How much charge puts NaF¹⁹⁺'s 2pπ level at −28.125?

An electron in ℝ³ has H = −½Δ − λ(11/r_A + 9/r_B) in atomic units, with A and B fixed 0.2 apart. 2pπ is the lowest level with axial angular momentum 1. We enclose the coupling λ at which its energy is −28.125.

Bounds are rounded outwards (lower ones down, upper ones up), and the denominator ⟨P·WP⟩ is rounded down. Gaps come from the printed bounds.

Put ξ = (r_A+r_B)/0.2, η = (r_B−r_A)/0.2 and ψ = (x+iy)e^(−0.75ξ)P(ξ,η), with AB along z. Times 2r_Ar_B, the equation becomes LP = λWP, with W = 4ξ + 0.4η ≥ 3.6 and
LP = −(ξ²−1)(P_ξξ − 1.5P_ξ) − 4ξ(P_ξ − 0.75P) − (1−η²)(P_ηη − 0.5625P) + 4ηP_η.
L is symmetric for the weight [(ξ²−1)(1−η²)]e^(−1.5ξ), under which ξ and η are independent, with ⟨ξ⟩ = 13/5, ⟨ξ²⟩ = 119/15, ⟨ξ³⟩ = 1277/45, ⟨ξ⁴⟩ = 5309/45, ⟨η²⟩ = 1/5, ⟨η⁴⟩ = 3/35, ⟨η⁶⟩ = 1/21 and ⟨η⁸⟩ = 1/33.

λ is the lowest eigenvalue of this problem, and Temple's bound needs a floor ρ under the second. The values of 1/λ are the eigenvalues of the attraction relative to −½Δ + 28.125. For one charge Z they are (2/15)Z times 1/2 (once), 1/3, 1/4, …, from hydrogen's levels at m = 1. By Weyl's inequality, the sum's second is at most A's second plus B's first. So 1/λ₂ ≤ (22/15)(1/3) + (6/5)(1/2), and ρ = 45/49 will do. Adding the two top ones already gives λ ≥ 3/4.

L acts as
L(1) = 0.5625 + 3ξ − 0.5625η²,
L(ξ) = −1.5 − 3.4375ξ + 4.5ξ² − 0.5625ξη²,
L(η) = 4.5625η + 3ξη − 0.5625η³,
L(η²) = −2 + 10.5625η² + 3ξη² − 0.5625η⁴,
so P = 31 + ξ + 3η + 2η² has LP = 11.9375 + 89.5625ξ + 13.6875η + 4.5ξ² + 9ξη + 3.6875η² + 5.4375ξη² − 1.6875η³ − 1.125η⁴ and WP = 124ξ + 12.4η + 4ξ² + 12.4ξη + 1.2η² + 8ξη² + 0.8η³.
Then ⟨P·LP⟩/⟨P·WP⟩ ≈ 9819.554/12397.50, the mean, is between 0.79205 and 0.79206, so λ ≤ 0.79206. The residual f = LP − 0.79WP is
11.9375 − 8.3975ξ + 3.8915η + 1.34ξ² − 0.796ξη + 2.7395η² − 0.8825ξη² − 2.3195η³ − 1.125η⁴.
Averaged over η, f² is about 155.408 − 213.529ξ + 106.878ξ² − 22.9783ξ³ + 1.79560ξ⁴, and its exact coefficients give ⟨f²⟩ ≤ 7.91. The variance is at most ⟨f²/W⟩/⟨P·WP⟩, and W ≥ 3.6 puts that under 7.91/(3.6×12397.50) ≤ 0.000178. Temple's bound, mean − variance/(ρ − mean), is λ ≥ 0.79205 − 0.000178/(45/49 − 0.79206) ≥ 0.7906.

Goerisch's device recovers what W ≥ 3.6 wastes: for any polynomial w, ⟨f²/W⟩ ≤ 2⟨fw⟩ − ⟨Ww²⟩ + ⟨(f−Ww)²⟩/3.6. From 2.20 at w = 0, the best w of degrees (0,1) in ξ and η gives 2.07 (λ ≥ 0.79072), (1,2) gives 1.41 (λ ≥ 0.79114), (1,4) gives 1.40 (λ ≥ 0.79115), (2,6) gives 0.845 (λ ≥ 0.79151) and (4,8) gives 0.657 (λ ≥ 0.79163).

At w = 0, dropping any term but the 31 from 31 + ξ + 3η + 2η² leaves [0.7859, 0.7927] without ξ, [0.7869, 0.7926] without 3η and [0.7874, 0.7923] without 2η².

Lehmann's method maximizes Temple's bound over all P of given degrees in ξ and η, still with ρ = 45/49. The small w has the same degrees as P, and the large w, which the gap refers to, one more in ξ and two more in η. Each row raises whichever degree turns out to help more.
degrees | λ ≥ (small w) | λ ≥ (large w) | λ ≤ | gap/λ | time
(0,0) | 0.7800 | 0.7869 | 0.7933 | 0.81% | 1 ms
(1,0) | 0.7848 | 0.7894 | 0.7927 | 0.42% | 2 ms
(1,1) | 0.7882 | 0.7904 | 0.7923 | 0.24% | 4 ms
(1,2) | 0.79124 | 0.79158 | 0.79206 | 0.061% | 7 ms
(2,2) | 0.79183 | 0.79190 | 0.79202 | 0.015% | 20 ms
(3,2) | 0.791958 | 0.791980 | 0.792012 | 0.0040% | 30 ms
(4,2) | 0.791988 | 0.791998 | 0.792011 | 0.0016% | 40 ms
(5,2) | 0.7919965 | 0.7920039 | 0.7920105 | 0.00083% | 60 ms
(5,3) | 0.7920056 | 0.7920073 | 0.7920103 | 0.00038% | 0.1 s

By scaling, charges 11 and 9 at the distance 0.2λ have the energy (−28.125)/λ². By the virial theorem, distance times energy falls as they part, so NaF¹⁹⁺ at 0.2 has 2pπ below (−28.125)/0.792011 ≤ −35.51.